Anticommuting sets for the transverse-field Ising model on an infinite orthogonal-dimer chain

Each site has a spin ½ with Pauli matrices X, Y, Z, and a string is a product of these. H is the sum of h over all shifts of the site numbers by multiples of 4. Enclose the ground-state energy per cell, e₀, for
  (a) h = −Z₁Z₂ − Z₁Z₃ − 2Z₂Z₃ − 4Z₂Z₄ − 4Z₃Z₄ − 2Z₄Z₅ − 2X₁ − 5X₂ − 5X₃ − 2X₄
  (b) h = −2Z₁Z₂ − 2Z₁Z₃ − 2Z₂Z₃ − 2Z₂Z₄ − 2Z₃Z₄ − 2Z₄Z₅ − 5X₁ − 5X₂ − 5X₃ − 5X₄

Bounds are rounded outwards (lower ones down, upper ones up). Percentages come from the rounded numbers as printed.

(a) Giving each term its own lowest eigenvalue, e₀ ≥ −28. After averaging the state over shifts, a string and its shifts have the same mean. These terms anticommute:
  Z₁Z₂ with X₁, X₂
  Z₁Z₃ with X₁, X₃
  Z₂Z₃ with X₂, X₃
  Z₂Z₄ with X₂, X₄
  Z₃Z₄ with X₃, X₄
  Z₄Z₅ with X₄, X₅
A sum Σ aP of mutually anticommuting strings squares to Σ a², so it is at least −√(Σ a²). Splitting the terms into such groups,
  −2X₁ − Z₁Z₂ ≥ −√(4 + 1) = −√5
  −5X₂ − 4Z₂Z₄ ≥ −√(25 + 16) = −√41
  −5X₃ − 4Z₃Z₄ ≥ −√(25 + 16) = −√41
  −2X₄ − 2Z₄Z₅ ≥ −√(4 + 4) = −2√2
  −Z₁Z₃ − 2Z₂Z₃ ≥ −3 (term by term)
and e₀ ≥ −3 − 2√2 − √5 − 2√41 ≥ −20.8708.

Putting a = ⟨P⟩ gives Σ⟨P⟩² ≤ 1 on any such set. These inequalities can be added with weights, even where the sets overlap. The weighted sets
  1 × {Z₁Z₂, X₁}
  1 × {Z₁Z₃, X₁}
  1 × {Z₂Z₃, X₂}
  1 × {Z₂Z₃, X₃}
  4 × {Z₂Z₄, X₂}
  4 × {Z₃Z₄, X₃}
  2 × {Z₄Z₅, X₄}
add up to ⟨Z₁Z₂⟩² + ⟨Z₁Z₃⟩² + 2⟨Z₂Z₃⟩² + 4⟨Z₂Z₄⟩² + 4⟨Z₃Z₄⟩² + 2⟨Z₄Z₅⟩² + 2⟨X₁⟩² + 5⟨X₂⟩² + 5⟨X₃⟩² + 2⟨X₄⟩² ≤ 14. By Cauchy–Schwarz, with each squared coupling divided by its coefficient in that sum,
  ⟨h⟩² ≤ 14·(1 + 1 + 4/2 + 16/4 + 16/4 + 4/2 + 4/2 + 25/5 + 25/5 + 4/2) = 392,
so e₀ ≥ −14√2 ≥ −19.7990.

For an upper bound, take these blocks side by side (unnormalized, with Z = 1 on ↑), repeated every four sites:
  4|↑⟩ + |↓⟩ on site 1, with ⟨X₁⟩ = 8/17, ⟨Z₁⟩ = 15/17
  3|↑⟩ + |↓⟩ on site 2, with ⟨X₂⟩ = 3/5, ⟨Z₂⟩ = 4/5
  3|↑⟩ + |↓⟩ on site 3, with ⟨X₃⟩ = 3/5, ⟨Z₃⟩ = 4/5
  7|↑⟩ + |↓⟩ on site 4, with ⟨X₄⟩ = 7/25, ⟨Z₄⟩ = 24/25
A term's mean is the product of its parts' means in the blocks. This gives ⟨h⟩ = −(15/17)·(4/5) − (15/17)·(4/5) − 2·(4/5)·(4/5) − 4·(4/5)·(24/25) − 4·(4/5)·(24/25) − 2·(24/25)·(15/17) − 2·(8/17) − 5·(3/5) − 5·(3/5) − 2·(7/25) ≤ −18.0310.

Hence −19.7990 ≤ e₀ ≤ −18.0310, a gap of 9.8% of the trial energy's depth below the spectrum's mean (at 0). A ring of 12 sites gives −18.215 (uncertified).

(b) Term by term, e₀ ≥ −32. Grouping the terms,
  −5X₁ − 2Z₁Z₂ ≥ −√(25 + 4) = −√29
  −5X₂ − 2Z₂Z₃ ≥ −√(25 + 4) = −√29
  −5X₃ − 2Z₁Z₃ ≥ −√(25 + 4) = −√29
  −5X₄ − 2Z₂Z₄ ≥ −√(25 + 4) = −√29
  −2Z₃Z₄ − 2Z₄Z₅ ≥ −4 (term by term)
and e₀ ≥ −4 − 4√29 ≥ −25.5407.

The weighted sets
  2 × {Z₁Z₂, X₁}
  1 × {Z₁Z₃, X₁}
  1 × {Z₁Z₃, X₃}
  2 × {Z₂Z₃, X₂}
  1 × {Z₂Z₄, X₂}
  1 × {Z₂Z₄, X₄}
  2 × {Z₃Z₄, X₃}
  2 × {Z₄Z₅, X₄}
add up to 2⟨Z₁Z₂⟩² + 2⟨Z₁Z₃⟩² + 2⟨Z₂Z₃⟩² + 2⟨Z₂Z₄⟩² + 2⟨Z₃Z₄⟩² + 2⟨Z₄Z₅⟩² + 3⟨X₁⟩² + 3⟨X₂⟩² + 3⟨X₃⟩² + 3⟨X₄⟩² ≤ 12. By Cauchy–Schwarz,
  ⟨h⟩² ≤ 12·(4/2 + 4/2 + 4/2 + 4/2 + 4/2 + 4/2 + 25/3 + 25/3 + 25/3 + 25/3) = 544,
so e₀ ≥ −4√34 ≥ −23.3239.

For an upper bound, start from the state with X₁ = X₂ = X₃ = X₄ = 1, repeated every four sites. With c = cos θ and s = sin θ, U = exp(iθG/2) has U†PU = cP + i·sPG if P anticommutes with G. Apply U, with all its repeats, in turn for
  G = Z₃Y₄, c₁ = 40/41, s₁ = 9/41
  G = Y₂Z₃, c₂ = 40/41, s₂ = 9/41
  G = Y₁Z₃, c₃ = 40/41, s₃ = 9/41
Only products of the fixed strings have nonzero means in the starting state, so ⟨Z₁Z₂⟩ = s₂s₃ = 81/1681, ⟨Z₁Z₃⟩ = s₃ = 9/41, ⟨Z₂Z₃⟩ = s₂ = 9/41, ⟨Z₂Z₄⟩ = s₁s₂ = 81/1681, ⟨Z₃Z₄⟩ = s₁ = 9/41, ⟨Z₄Z₅⟩ = 0, ⟨X₁⟩ = c₃ = 40/41, ⟨X₂⟩ = c₂ = 40/41, ⟨X₃⟩ = c₁c₂c₃ = 64000/68921, ⟨X₄⟩ = c₁ = 40/41. This gives ⟨h⟩ = −2·(81/1681) − 2·(9/41) − 2·(9/41) − 2·(81/1681) − 2·(9/41) − 5·(40/41) − 5·(40/41) − 5·(64000/68921) − 5·(40/41) ≤ −20.7869.

Hence −23.3239 ≤ e₀ ≤ −20.7869, a gap of 12% of the trial energy's depth below the spectrum's mean (at 0). A ring of 12 sites gives −21.526.